Which solvable potential comes closest to a Coulomb potential with a Gaussian core in two dimensions?

In the continuum in two dimensions, H = −½∇² + V(r) in atomic units, with V(r) = −1/r + 10e^(−r²). With n radial nodes, bound the levels (n = 0, |m| = 1), (n = 0, |m| = 2), (n = 1, |m| = 1) and (n = 0, m = 0) by pointwise comparison with solvable potentials. Errors, in brackets, are relative to the binding energy.

Bounds are rounded outwards (lower ones down, upper ones up). Errors and the gap come from the printed numbers.

Let U be V plus the centrifugal term. If U − W ≥ c everywhere, min–max puts each level above c plus W's level, and U − W ≤ c puts it below. Each c is proved in interval arithmetic, for rounded parameters. Only some of the forms tried are listed. On each side the last is the best, leaving aside any that barely improves on a simpler one. Errors are measured from the middle of the node count's interval.

For n = 0, |m| = 1, U = −1/r + 10e^(−r²) + 0.375/r², and a validated node count gives −0.1388 < E < −0.1387.
- The Kratzer form, W = ½[s(s − 1)/r² − b/r], has the level ½[−b²/(2n + 2s)²]. With s = 1.49 and b = 1.61: W = 0.36505/r² − 0.805/r and U − W ≥ −0.0645, tightest at r ≈ 2.8. Adding ½[−(1.61/2.98)²] ≈ −0.1459 gives E ≥ −0.211 (52%).
- The Morse form, W = ½[α²b²(e^(−2α(r − s)) − 2e^(−α(r − s)))], has the level ½[−α²(b − n − ½)²] if b > n + ½, on the whole line, which only lowers it. With α = 0.87, s = 2.6 and b = 0.709: W = 0.19023962445[e^(−1.74(r − 2.6)) − 2e^(−0.87(r − 2.6))] and U − W ≥ −0.141, tightest at r ≈ 2.2 and 5.1. Adding ½[−(0.87·0.209)²] ≈ −0.0165 gives E ≥ −0.158 (14%).
- Kratzer, with s = 4.01 and b = 6.14: W = 6.03505/r² − 3.07/r and U − W ≤ 0.1893, tightest at r ≈ 1.1 and 5.5. Adding ½[−(6.14/8.02)²] ≈ −0.2931 gives E ≤ −0.103 (26%).
- The Eckart form, W = ½[s(s − 1)α²/sinh²(αr) − bα coth(αr)], has the level ½[−b²/(2n + 2s)² − α²(n + s)²] if b > 2α(n + s)². With α = 0.12, s = 4.27 and b = 8.37: W = 0.10053288/sinh²(0.12r) − 0.5022 coth(0.12r) and U − W ≤ 0.5026, tightest at r ≈ 4.8 and ∞. Adding ½[−(8.37/8.54)² − 0.5124²] ≈ −0.61157 gives E ≤ −0.108 (22%).
The gap is 36%. This is how far the two best curves lie from U:
r | 2.1 | 3.2 | 4.9 | 7.3 | 10
probability inside r | 2% | 15% | 50% | 85% | 97%
Morse, below | 0.0051 | 0.0243 | 0.0005 | 0.0174 | 0.0454
Eckart, above | 0.2873 | 0.0559 | 0.0002 | 0.0217 | 0.0406

For n = 0, |m| = 2, U = −1/r + 10e^(−r²) + 1.875/r², and a validated node count gives −0.07726 < E < −0.07725.
- Morse, with α = 0.39, s = 3.95 and b = 0.928: W = 0.0654930432[e^(−0.78(r − 3.95)) − 2e^(−0.39(r − 3.95))] and U − W ≥ −0.0715, tightest at r ≈ 3.0 and 8.0. Adding ½[−(0.39·0.428)²] ≈ −0.01393 gives E ≥ −0.0855 (11%).
- Coulomb, with s = 2.5 and b = 2: W = 1.875/r² − 1/r and U − W ≥ 0, tightest at r = ∞. Adding ½[−(2/5)²] ≈ −0.08000 gives E ≥ −0.0800 (3.6%).
- The pseudoharmonic form, W = ½[s(s − 1)/r² + b²r²], has the level ½[b(4n + 2s + 1)]. With s = 3.62 and b = 0.0316: W = 4.7422/r² + 0.00049928r² and U − W ≤ −0.17424, tightest at r ≈ 0.96 and 11. Adding ½[0.0316·8.24] ≈ 0.13019 gives E ≤ −0.0440 (43%).
- Kratzer, with s = 4.19 and b = 4.32: W = 6.68305/r² − 2.16/r and U − W ≤ 0.06997, tightest at r ≈ 8.3. Adding ½[−(4.32/8.38)²] ≈ −0.13288 gives E ≤ −0.0629 (19%).

For n = 1, |m| = 1, U = −1/r + 10e^(−r²) + 0.375/r², and a validated node count gives −0.05872 < E < −0.05871.
- Coulomb, with s = 1.5 and b = 2: W = 0.375/r² − 1/r and U − W ≥ 0, tightest at r = ∞. Adding ½[−(2/5)²] ≈ −0.08000 gives E ≥ −0.0800 (36%).
- Morse, with α = 0.43, s = 2.97 and b = 1.72: W = 0.27350408[e^(−0.86(r − 2.97)) − 2e^(−0.43(r − 2.97))] and U − W ≥ −0.07084, tightest at r ≈ 2.3 and 11. Adding ½[−(0.43·0.22)²] ≈ −0.00447 gives E ≥ −0.0754 (28%).
- The Pöschl–Teller form, W = ½[α²s(s − 1)/sinh²(αr) − α²b(b + 1) sech²(αr)], has the level ½[−α²(b − s − 2n)²] if b > s + 2n. With α = 0.19, s = 1.47 and b = 4.12: W = 0.012470745/sinh²(0.19r) − 0.38075392 sech²(0.19r) and U − W ≥ −0.06603, tightest at r ≈ 2.5 and 11. Adding ½[−(0.19·0.65)²] ≈ −0.00763 gives E ≥ −0.0737 (26%).
- Pseudoharmonic, with s = 3.06 and b = 0.00866: W = 3.1518/r² + 0.0000374978r² and U − W ≤ −0.06786, tightest at r ≈ 25. Adding ½[0.00866·11.12] ≈ 0.04815 gives E ≤ −0.0197 (66%).
- Pöschl–Teller, with α = 0.05, s = 3.08 and b = 9.59: W = 0.008008/sinh²(0.05r) − 0.126947625 sech²(0.05r) and U − W ≤ 0.00004, tightest at r ≈ 0.95, 17 and ∞. Adding ½[−(0.05·4.51)²] ≈ −0.02543 gives E ≤ −0.0253 (57%).
- Kratzer, with s = 3.6 and b = 3.27: W = 4.68/r² − 1.635/r and U − W ≤ 0.02342, tightest at r ≈ 14. Adding ½[−(3.27/9.2)²] ≈ −0.06317 gives E ≤ −0.0397 (32%).

For n = 0, m = 0, U = −1/r + 10e^(−r²) − 0.125/r², and a validated node count gives −0.1725 < E < −0.1724.
- The search found no useful lower bound of this kind.
- Pöschl–Teller, with α = 0.27, s = 3.29 and b = 5.1: W = 0.274617945/sinh²(0.27r) − 1.1339595 sech²(0.27r) and U − W ≤ 0.001, tightest at r ≈ 4.0 and ∞. Adding ½[−(0.27·1.81)²] ≈ −0.1194 gives E ≤ −0.118 (32%).
- Kratzer, with s = 4.01 and b = 7.22: W = 6.03505/r² − 3.61/r and U − W ≤ 0.2765, tightest at r ≈ 1.1 and 4.7. Adding ½[−(7.22/8.02)²] ≈ −0.4052 gives E ≤ −0.128 (26%).
- Eckart, with α = 0.17, s = 4.49 and b = 11.6: W = 0.226432945/sinh²(0.17r) − 0.986 coth(0.17r) and U − W ≤ 0.9885, tightest at r ≈ 1.2, 3.9 and ∞. Adding ½[−(11.6/8.98)² − 0.7633²] ≈ −1.1256 gives E ≤ −0.137 (21%).

By these comparisons, the step from (n = 0, |m| = 2) up to (n = 1, |m| = 1) is between −0.011 and 0.041, which leaves their order open.